A lower bound worked in full for H₃SiSiH₂⁻, (4e, 4o)

The model geometry is Cs, with these bond lengths in Å: Si1–Si2 2.37; Si1–H1, Si1–H2 1.54; Si2–H3 1.52; Si2–H4, Si2–H5 1.52. Angles: H3–Si2–Si1 122°, H4–Si2–Si1 114°, H1–Si1–Si2 91°. Dihedrals: H3–Si2–Si1–H1 −47°, H4–Si2–Si1–H1 75°, H5–Si2–Si1–H1 −169°. H is the Coulomb Hamiltonian of 4 electrons in the 4 natural orbitals of a ¹A′ CASSCF/def2-SVP solution, with 15 inner orbitals (12 a′, 3 a″) kept full.

Orbitals (Cs labels; main atomic weights):
1 (a′): σ(Si1–H1, Si1–H2); H1/H2 1s 52%, Si1 3p 40%
2 (a″): σ(Si1–H1, Si1–H2); H1/H2 1s 61%, Si1 3p 37%
3 (a′): σ*(Si1–H1, Si1–H2); H1/H2 1s 42%, Si1 3p 33%
4 (a″): σ*(Si1–H1, Si1–H2); Si1 3p 53%, H1/H2 1s 38%

With E_pq = Σ_σ a†_pσ a_qσ, and leaving out the constant energy of the nuclei and inner orbitals, H = Σ h_pq E_pq + ½ Σ (pq|rs)(E_pq E_rs − δ_qr E_ps). The integrals below, rounded to whole millihartrees (mEh), define this finite model, whose lower bounds say nothing about the continuum. Those not related to them by permutation symmetry are zero.
h₁₁ = −1355, h₂₂ = −1296, h₃₃ = −733, h₄₄ = −682, h₁₃ = −29, h₂₄ = −95
(11|11) = 410, (22|22) = 401, (33|33) = 449, (44|44) = 391, (11|22) = 394, (11|33) = 417, (11|44) = 372, (22|33) = 406, (22|44) = 382, (33|44) = 397
(12|12) = 130, (13|13) = 75, (14|14) = 55, (23|23) = 75, (24|24) = 77, (34|34) = 118
(11|13) = 22, (11|24) = 56, (12|14) = 67, (12|23) = 79, (12|34) = 114, (13|22) = 43, (13|24) = 60, (13|33) = 36, (13|44) = 41, (14|23) = 62, (14|34) = 71, (22|24) = 51, (23|34) = 84, (24|33) = 68, (24|44) = 40

Enclose its lowest singlet energy E by a trial state and a certificate short enough to check.

Energy bounds are rounded outwards (lower ones down, upper ones up), and floors on eigenvalues and the certificate's constant are rounded down. Gaps come from the printed energies.

The determinant Φ with occupations |2200⟩ has E₀ = 2h₁₁ + 2h₂₂ + (11|11) + (22|22) + 4(11|22) − 2(12|12) = −3175. These orthogonal functions have its spin:
E₄₂²Φ/2, with coupling to Φ (24|24) = 77, lies −2h₂₂ + 2h₄₄ − (22|22) + (44|44) − 4(11|22) + 4(11|44) + 2(12|12) − 2(14|14) = 1280 above it
E₃₂E₄₁Φ, with squared norm 4 and coupling to Φ −2(13|24) + 4(14|23) = 128
E₃₁²Φ/2, with coupling to Φ (13|13) = 75
E₃₂²Φ/2, with coupling to Φ (23|23) = 75
E₄₁²Φ/2, with coupling to Φ (14|14) = 55
On Φ and these, H − E₀ has the lower triangle [0; 77, 1280; 128, −348, 5628; 75, 0, −348, 1441; 75, 118, 20, 130, 1376; 55, 130, 20, 118, 0, 1385]. The coefficients 1, −0.06, −0.03, −0.05, −0.04, −0.03 give E ≤ −3175 − 17.3006/1.0122 ≤ −3192.09. Full CI, which is numerically exact, gives E ≤ −3202.434, so the correlation energy E₀ − E is 27.434 mEh.

On 4 electrons, H is a sum over pairs of K = (h + h′)/3 + v, where h and h′ act on the pair's two electrons and v is their repulsion. A singlet has on average 3 singlet and 3 triplet pairs. Each costs at least K's lowest eigenvalue for its spin (the D condition). The normalized pair 11 has 2×(−1355)/3 + 410 = −493.3, and 12 has (−1355 − 1296)/3 + 394 ± 130. Here are K's blocks, as rounded lower triangles, each with a floor on its eigenvalues that was proved by exact elimination.
Singlet 11, 13, 22, 24, 33, 44: [−493.3; 17.4, −204.0; 130.0, 111.7, −463.0; 94.8, 176.0, 27.3, −200.3; 75.0, 37.2, 75.0, 118.8, −39.7; 55.0, 100.4, 77.0, 11.8, 118.0, −63.7] ≥ −635.0
Singlet 12, 14, 23, 34: [−359.7; 91.3, −252.0; 112.3, 174.0, −195.3; 122.0, 102.3, 120.3, 43.3] ≥ −425.0
Triplet 12, 14, 23, 34: [−619.7; −42.7, −362.0; 45.7, 54.0, −345.3; −2.0, −39.7, 47.7, −192.7] ≥ −637.6
Triplet 13, 24: [−354.0; 52.0, −354.3] ≥ −406.2
So E ≥ −3×635.0 − 3×637.6 = −3817.8, a gap of 2243% of the correlation energy.

Holes give the Q condition. The full shell has the Fock elements F₁₁ = −1355 + 410 + 2×394 − 130 + 2×417 − 75 + 2×372 − 55 = 1161, F₂₂ = −1296 + 401 + 2×394 − 130 + 2×406 − 75 + 2×382 − 77 = 1187, F₃₃ = −733 + 449 + 2×417 − 75 + 2×406 − 75 + 2×397 − 118 = 1888, F₄₄ = −682 + 391 + 2×372 − 55 + 2×382 − 77 + 2×397 − 118 = 1761, F₁₃ = 47 and F₂₄ = 93, and the energy tr(h + F) = 1931. Its 4 holes have −F for h and the same repulsion, and form 3 singlet and 3 triplet pairs.
Singlet 11, 13, 22, 24, 33, 44: [−364.0; 9.0, −524.3; 130.0, 111.7, −390.3; 94.8, 176.0, 28.3, −523.7; 75.0, 28.8, 75.0, 118.8, −809.7; 55.0, 100.4, 77.0, 12.7, 118.0, −783.0] ≥ −949.1
Singlet 12, 14, 23, 34: [−258.7; 92.0, −547.0; 106.3, 174.0, −544.0; 122.0, 96.3, 121.0, −701.3] ≥ −774.4
Triplet 12, 14, 23, 34: [−518.7; −42.0, −657.0; 51.7, 54.0, −694.0; −2.0, −45.7, 47.0, −937.3] ≥ −957.4
Triplet 13, 24: [−674.3; 52.0, −677.7] ≥ −728.1
So E ≥ 1931 − 3×949.1 − 3×957.4 = −3788.5, a gap of 2136%.

Subtracting squares first does better. Let γ_pq = ⟨E_pq⟩ and Γ_pq,rs = Σ_στ ⟨a†_pσ a†_qτ a_sτ a_rσ⟩ = Γ_qp,sr = Γ_rs,pq in a real state, so that ⟨H⟩ = Σ h_pq γ_pq + ½ Σ (pr|qs) Γ_pq,rs. ‖B‖² is ⟨B†B⟩ summed over any spin components, P†_pq = a†_p↑a†_q↓ + a†_q↑a†_p↓ (one term if p = q), and σ_pq = a†_p σ a_q with Pauli's matrices.
s₁ = ‖P†₁₂ + 0.55P†₂₃ + 0.48P†₁₄ + 0.1P†₃₄‖² = 3.0858 − 1.2304γ₁₁ − 1.3025γ₂₂ − 0.3125γ₃₃ − 0.2404γ₄₄ − 1.196γ₁₃ − 1.07γ₂₄ + Γ₁₂,₁₂ + Γ₁₂,₂₁ + 0.2304Γ₁₄,₁₄ + 0.2304Γ₁₄,₄₁ + 0.3025Γ₂₃,₂₃ + 0.3025Γ₂₃,₃₂ + 0.01Γ₃₄,₃₄ + 0.01Γ₃₄,₄₃ + 0.96Γ₁₂,₁₄ + 1.1Γ₁₂,₂₃ + 1.1Γ₁₂,₃₂ + 0.2Γ₁₂,₃₄ + 0.96Γ₁₂,₄₁ + 0.2Γ₁₂,₄₃ + 0.528Γ₁₄,₂₃ + 0.528Γ₁₄,₃₂ + 0.096Γ₁₄,₃₄ + 0.096Γ₁₄,₄₃ + 0.11Γ₂₃,₃₄ + 0.11Γ₂₃,₄₃
s₂ = ‖P†₂₂ + 0.87P†₁₁ + 0.12P†₃₃ + 0.11P†₄₄‖² = 1.7834 − 0.7569γ₁₁ − γ₂₂ − 0.0144γ₃₃ − 0.0121γ₄₄ + 0.37845Γ₁₁,₁₁ + 0.5Γ₂₂,₂₂ + 0.0072Γ₃₃,₃₃ + 0.00605Γ₄₄,₄₄ + 0.87Γ₁₁,₂₂ + 0.1044Γ₁₁,₃₃ + 0.0957Γ₁₁,₄₄ + 0.12Γ₂₂,₃₃ + 0.11Γ₂₂,₄₄ + 0.0132Γ₃₃,₄₄
s₃ = ‖P†₂₄ + 0.85P†₁₃ + 0.79P†₁₁ + 0.08P†₃₃‖² = 4.0755 − 1.3466γ₁₁ − γ₂₂ − 0.7289γ₃₃ − γ₄₄ − 1.479γ₁₃ + 0.31205Γ₁₁,₁₁ + 0.7225Γ₁₃,₁₃ + 0.7225Γ₁₃,₃₁ + Γ₂₄,₂₄ + Γ₂₄,₄₂ + 0.0032Γ₃₃,₃₃ + 1.343Γ₁₁,₁₃ + 1.58Γ₁₁,₂₄ + 0.0632Γ₁₁,₃₃ + 1.7Γ₁₃,₂₄ + 0.136Γ₁₃,₃₃ + 1.7Γ₁₃,₄₂ + 0.16Γ₂₄,₃₃
s₄ = ‖P†₁₃ + 0.78P†₂₄ + 0.7P†₂₂ + 0.07P†₄₄‖² = 3.7117 − γ₁₁ − 1.0984γ₂₂ − γ₃₃ − 0.6133γ₄₄ − 1.2012γ₂₄ + Γ₁₃,₁₃ + Γ₁₃,₃₁ + 0.245Γ₂₂,₂₂ + 0.6084Γ₂₄,₂₄ + 0.6084Γ₂₄,₄₂ + 0.00245Γ₄₄,₄₄ + 1.4Γ₁₃,₂₂ + 1.56Γ₁₃,₂₄ + 1.56Γ₁₃,₄₂ + 0.14Γ₁₃,₄₄ + 1.092Γ₂₂,₂₄ + 0.049Γ₂₂,₄₄ + 0.1092Γ₂₄,₄₄
s₅ = ‖σ₁₃ + 0.96σ₂₄ − 0.11σ₃₁ − 0.11σ₄₂‖² = 0.0363γ₁₁ + 0.0363γ₂₂ + 3γ₃₃ + 2.7648γ₄₄ − 2.0242Γ₁₃,₁₃ − 1.0121Γ₁₃,₃₁ − 1.8674Γ₂₄,₂₄ − 0.9337Γ₂₄,₄₂ + 0.66Γ₁₁,₃₃ + 0.4312Γ₁₂,₃₄ + 0.8624Γ₁₂,₄₃ − 3.8884Γ₁₄,₂₃ − 1.9442Γ₁₄,₃₂ + 0.6336Γ₂₂,₄₄
s₆ = ‖σ₂₃ + 0.89σ₁₄ − 0.1σ₃₂ − 0.08σ₄₁‖² = 0.0192γ₁₁ + 0.03γ₂₂ + 3γ₃₃ + 2.3763γ₄₄ − 1.597Γ₁₄,₁₄ − 0.7985Γ₁₄,₄₁ − 2.02Γ₂₃,₂₃ − 1.01Γ₂₃,₃₂ + 0.4272Γ₁₁,₄₄ + 0.676Γ₁₂,₃₄ + 0.338Γ₁₂,₄₃ − 3.592Γ₁₃,₂₄ − 1.796Γ₁₃,₄₂ + 0.6Γ₂₂,₃₃
s₇ = ‖P†₁₄ − 0.86P†₁₂ + 0.72P†₂₃ − 0.07P†₃₄‖² = 4.5258 − 1.7396γ₁₁ − 1.258γ₂₂ − 0.5233γ₃₃ − 1.0049γ₄₄ + 1.3784γ₁₃ + 1.8208γ₂₄ + 0.7396Γ₁₂,₁₂ + 0.7396Γ₁₂,₂₁ + Γ₁₄,₁₄ + Γ₁₄,₄₁ + 0.5184Γ₂₃,₂₃ + 0.5184Γ₂₃,₃₂ + 0.0049Γ₃₄,₃₄ + 0.0049Γ₃₄,₄₃ − 1.72Γ₁₂,₁₄ − 1.2384Γ₁₂,₂₃ − 1.2384Γ₁₂,₃₂ + 0.1204Γ₁₂,₃₄ − 1.72Γ₁₂,₄₁ + 0.1204Γ₁₂,₄₃ + 1.44Γ₁₄,₂₃ + 1.44Γ₁₄,₃₂ − 0.14Γ₁₄,₃₄ − 0.14Γ₁₄,₄₃ − 0.1008Γ₂₃,₃₄ − 0.1008Γ₂₃,₄₃
s₈ = ‖σ₁₁ + 0.77σ₂₂‖² = 3γ₁₁ + 1.7787γ₂₂ − 3Γ₁₁,₁₁ − 1.54Γ₁₂,₁₂ − 3.08Γ₁₂,₂₁ − 1.7787Γ₂₂,₂₂
s₉ = ‖σ₂₂ − 0.77σ₁₁‖² = 1.7787γ₁₁ + 3γ₂₂ − 1.7787Γ₁₁,₁₁ + 1.54Γ₁₂,₁₂ + 3.08Γ₁₂,₂₁ − 3Γ₂₂,₂₂

In ⟨H⟩ − 140s₁ − 147s₂ − 75s₃ − 100s₄ − 59.7s₅ − 64.5s₆ − 6s₇ − 6s₈ − 0.6s₉, these coefficients change:
constant: −3.0858×140 − 1.7834×147 − 4.0755×75 − 3.7117×100 − 4.5258×6 ≥ −1398.16
γ₁₁: −1355 + 1.2304×140 + 0.7569×147 + 1.3466×75 + 100 − 0.0363×59.7 − 0.0192×64.5 + 1.7396×6 − 3×6 − 1.7787×0.6 ≈ −882.52
γ₂₂: −1296 + 1.3025×140 + 147 + 75 + 1.0984×100 − 0.0363×59.7 − 0.03×64.5 + 1.258×6 − 1.7787×6 − 3×0.6 ≈ −790.84
γ₃₃: −733 + 0.3125×140 + 0.0144×147 + 0.7289×75 + 100 − 3×59.7 − 3×64.5 + 0.5233×6 ≈ −901.93
γ₄₄: −682 + 0.2404×140 + 0.0121×147 + 75 + 0.6133×100 − 2.7648×59.7 − 2.3763×64.5 + 1.0049×6 ≈ −822.54
γ₁₃: −58 + 1.196×140 + 1.479×75 − 1.3784×6 ≈ 212.09
γ₂₄: −190 + 1.07×140 + 1.2012×100 − 1.8208×6 ≈ 69
Γ₁₁,₁₁: 205 − 0.37845×147 − 0.31205×75 + 3×6 + 1.7787×0.6 ≈ 145.03
Γ₁₂,₁₂: 394 − 140 − 0.7396×6 + 1.54×6 − 1.54×0.6 ≈ 257.88
Γ₁₂,₂₁: 130 − 140 − 0.7396×6 + 3.08×6 − 3.08×0.6 ≈ 2.19
Γ₁₃,₁₃: 417 − 0.7225×75 − 100 + 2.0242×59.7 ≈ 383.66
Γ₁₃,₃₁: 75 − 0.7225×75 − 100 + 1.0121×59.7 ≈ −18.77
Γ₁₄,₁₄: 372 − 0.2304×140 + 1.597×64.5 − 6 ≈ 436.75
Γ₁₄,₄₁: 55 − 0.2304×140 + 0.7985×64.5 − 6 ≈ 68.25
Γ₂₂,₂₂: 200.5 − 0.5×147 − 0.245×100 + 1.7787×6 + 3×0.6 ≈ 114.97
Γ₂₃,₂₃: 406 − 0.3025×140 + 2.02×64.5 − 0.5184×6 ≈ 490.83
Γ₂₃,₃₂: 75 − 0.3025×140 + 1.01×64.5 − 0.5184×6 ≈ 94.68
Γ₂₄,₂₄: 382 − 75 − 0.6084×100 + 1.8674×59.7 ≈ 357.64
Γ₂₄,₄₂: 77 − 75 − 0.6084×100 + 0.9337×59.7 ≈ −3.1
Γ₃₃,₃₃: 224.5 − 0.0072×147 − 0.0032×75 ≈ 223.2
Γ₃₄,₃₄: 397 − 0.01×140 − 0.0049×6 ≈ 395.57
Γ₃₄,₄₃: 118 − 0.01×140 − 0.0049×6 ≈ 116.57
Γ₄₄,₄₄: 195.5 − 0.00605×147 − 0.00245×100 ≈ 194.37
Γ₁₁,₁₃: 44 − 1.343×75 ≈ −56.73
Γ₁₁,₂₂: 130 − 0.87×147 = 2.11
Γ₁₁,₂₄: 134 − 1.58×75 = 15.5
Γ₁₁,₃₃: 75 − 0.1044×147 − 0.0632×75 − 0.66×59.7 ≈ 15.51
Γ₁₁,₄₄: 55 − 0.0957×147 − 0.4272×64.5 ≈ 13.38
Γ₁₂,₁₄: 112 − 0.96×140 + 1.72×6 = −12.08
Γ₁₂,₂₃: 158 − 1.1×140 + 1.2384×6 ≈ 11.43
Γ₁₂,₃₂: 86 − 1.1×140 + 1.2384×6 ≈ −60.57
Γ₁₂,₃₄: 120 − 0.2×140 − 0.4312×59.7 − 0.676×64.5 − 0.1204×6 ≈ 21.93
Γ₁₂,₄₁: 134 − 0.96×140 + 1.72×6 = 9.92
Γ₁₂,₄₃: 124 − 0.2×140 − 0.8624×59.7 − 0.338×64.5 − 0.1204×6 ≈ 21.99
Γ₁₃,₂₂: 158 − 1.4×100 = 18
Γ₁₃,₂₄: 228 − 1.7×75 − 1.56×100 + 3.592×64.5 ≈ 176.18
Γ₁₃,₃₃: 72 − 0.136×75 = 61.8
Γ₁₃,₄₂: 124 − 1.7×75 − 1.56×100 + 1.796×64.5 ≈ −43.66
Γ₁₃,₄₄: 142 − 0.14×100 = 128
Γ₁₄,₂₃: 228 − 0.528×140 + 3.8884×59.7 − 1.44×6 ≈ 377.58
Γ₁₄,₃₂: 120 − 0.528×140 + 1.9442×59.7 − 1.44×6 ≈ 153.51
Γ₁₄,₃₄: 82 − 0.096×140 + 0.14×6 = 69.4
Γ₁₄,₄₃: 142 − 0.096×140 + 0.14×6 = 129.4
Γ₂₂,₂₄: 102 − 1.092×100 = −7.2
Γ₂₂,₃₃: 75 − 0.12×147 − 0.6×64.5 = 18.66
Γ₂₂,₄₄: 77 − 0.11×147 − 0.049×100 − 0.6336×59.7 ≈ 18.1
Γ₂₃,₃₄: 168 − 0.11×140 + 0.1008×6 ≈ 153.2
Γ₂₃,₄₃: 136 − 0.11×140 + 0.1008×6 ≈ 121.2
Γ₂₄,₃₃: 168 − 0.16×75 = 156
Γ₂₄,₄₄: 80 − 0.1092×100 = 69.08
Γ₃₃,₄₄: 118 − 0.0132×147 ≈ 116.06
Sharing each, unrounded, among its equal moments gives new integrals, and a new K.
Singlet 11, 13, 22, 24, 33, 44: [−298.28; 9.88, −229.92; 2.11, 12.73, −297.28; 10.96, 66.26, 11.17, −183.25; 15.51, 93.69, 18.66, 110.31, −154.88; 13.38, 90.51, 18.10, 65.11, 116.06, −159.63] ≥ −300.02
Singlet 12, 14, 23, 34: [−297.71; 10.42, −63.35; 10.78, 265.54, 21.26; 21.96, 134.75, 148.70, −62.68] ≥ −299.80
Triplet 12, 14, 23, 34: [−302.10; 0.50, −199.85; 0.65, 112.03, −168.11; −0.03, 5.35, 4.50, −295.82] ≥ −302.11
Triplet 13, 24: [−192.39; 109.92, −177.05] ≥ −294.91
So E ≥ −1398.16 − 3×300.02 − 3×302.11 = −3204.55, a gap of 7.7%, and with the short trial state −3204.55 ≤ E ≤ −3192.09.

What each square buys, with the weights optimized afresh each time:
square | E ≥ with those up to it | E ≥ with all but it
s₁ | −3498 | −3352.8
s₂ | −3306.5 | −3455
s₃ | −3284.0 | −3256.1
s₄ | −3246.2 | −3270.4
s₅ | −3233.0 | −3226.4
s₆ | −3220.7 | −3222.8
s₇ | −3208.7 | −3207.8
s₈ | −3204.1 | −3208.7
s₉ | −3204.1 | −3204.1

A semidefinite program over all squares of aa, a†a† and a†a (DQG) certifies −3202.811 (a gap of 1.4%, in 0.03 s). Adding T1 and T2′, the sums of two squares of cubic operators whose three-electron terms cancel, gives −3202.435 (exact but for rounding).